Delsarte–Yudin and Cohn–Woo three-point bounds for 39 axes on ℝP⁸ with the Riesz repulsion 1/r²

N = 39 undirected axes in ℝ⁹ act as classical particles. Two at an angle θ have the distance r = sin θ. The energy E sums 1/r² over all 741 pairs, and E₀ is its minimum.

Bounds are rounded outwards (lower ones down, upper ones up) after allowing for numerical error, which can move even a round value. The percentages that pairs and triples leave or close come from the printed bounds.

With t = cos²θ, a pair has f(t) = 1/(1 − t). The zonal polynomials of ℝP⁸ are P₁ = (9t − 1)/8, P₂ = (143t² − 66t + 3)/80, P₃ = (221t³ − 195t² + 39t − 1)/64, P₄ = (969t⁴ − 1292t³ + 510t² − 60t + 1)/128, … By the addition theorem, each structure factor S_k = 1 + (2/39) Σ_pairs P_k(t) is a sum of squares. For h = Σ c_k P_k,
E = 760.5 c₀ − 19.5 h(1) + Σ_pairs (f − h) + 19.5 Σ_(k≥1) c_k S_k,
so E₀ ≥ 760.5 c₀ − 19.5 h(1) if h ≤ f and c₁, c₂, … ≥ 0.

Where should h touch f? The uniform moments are ⟨t^j⟩ = 1/9, 1/33, … If S₁ to S_m vanished, a particle's 38 partners would have Σ t^j = 39⟨t^j⟩ − 1 = 10/3, 2/11, … up to j = m. Rule m, the Gauss or Radau quadrature for these sums, puts w partners at each root t of a polynomial. As f's derivatives are nonnegative, its Hermite interpolant there is an h ≤ f. Each has c_k ≥ 0, and proves E₀ ≥ 19.5 Σ w f. The last column is the rule's own 1 + Σ w P_(m+1)(t), which no real configuration can make negative. All entries are calculated from the unrounded t and w.
m | polynomial | t (w) | f(t) | lower bound | S_(m+1)
1 | 57t − 5 | 0.088 (38) | 1.096 | 812.24 | 0.20
At m = 2 the rule needs w = −23 at t = 0. Rule 1 has S₃ = 1.6, S₄ = 0.66, S₅ = 1.1, S₆ = 0.98, S₇ = 0.96, and nothing negative up to k = 12, so by duality those degrees add nothing.

The tangent at t = 0.1 is, to 5 decimals,
h = 1.11111 + 1.23457(t − 0.1)
= 0.98765 + 1.23457t
= 1.12483 + 1.09739 P₁.
Here f − h = (t − 0.1)² f⁽²⁾(ξ)/2 ≥ 0, h(1) = 2.22222 and E₀ ≥ 812.0.

Rule 1 needs equiangular axes with Σ_z (x·z)(z·y) = (13/3) x·y. Among the 37 triangles on a pair, positive minus negative products of cosines would number (7/3)/√t = 7.8782, so 22.4391 would be positive, which isn't an integer. About one particle, each of its partners would see others at azimuthal cosines 0.228 (×22.439), −0.421 (×14.561), so (from the unrounded values) their structure factors on S⁷ would start 0, 0, 0.26, 0.18, 1.84, 1.56.

For three distinct particles x, y, z let u = x·y, v = x·z, p = y·z − uv and q = (1 − u²)(1 − v²). The zonal polynomials of the azimuths about x become Q₀ = 1, Q₁ = p, Q₂ = (8p² − q)/7, Q₃ = (10p³ − 3pq)/7, Q₄ = (40p⁴ − 20p²q + q²)/21, Q₅ = (56p⁵ − 40p³q + 5pq²)/21, … Averaged over triples, for i, j of the parity of k, M_k[i, j] = 37⟨u^i v^j Q_k⟩ + ⟨u^(i+j) (1 − u²)^k⟩ is positive semidefinite, by the same addition theorem, and the Gram determinant requires q ≥ p². A semidefinite program adds this up to total degree D, and interval arithmetic verifies its bound (D = 20 lost precision and is left out).
D | moments | nearest shells t (w) with w > 0.06, uncertified | lower bound | seconds
8 | 14 | 0.09 (38) | no gain | 0.2
12 | 33 | 0.09 (38) | no gain | 0.2
16 | 63 | 0.09 (38) | no gain | 0.5

The best of 1000 numerical descents has, numerically, 10 kinds of site, with t from 0.011 to 0.156. Its verified energy gives 812.24 ≤ E₀ ≤ 813.39. Random positions average 864.50, so the correlation energy (the amount that the upper bound saves) is 51.11. Pairs alone leave 2.3% of the correlation energy. Triples close 0% of that at D = 8, 0% at D = 12 and 0% at D = 16, leaving 2.3%.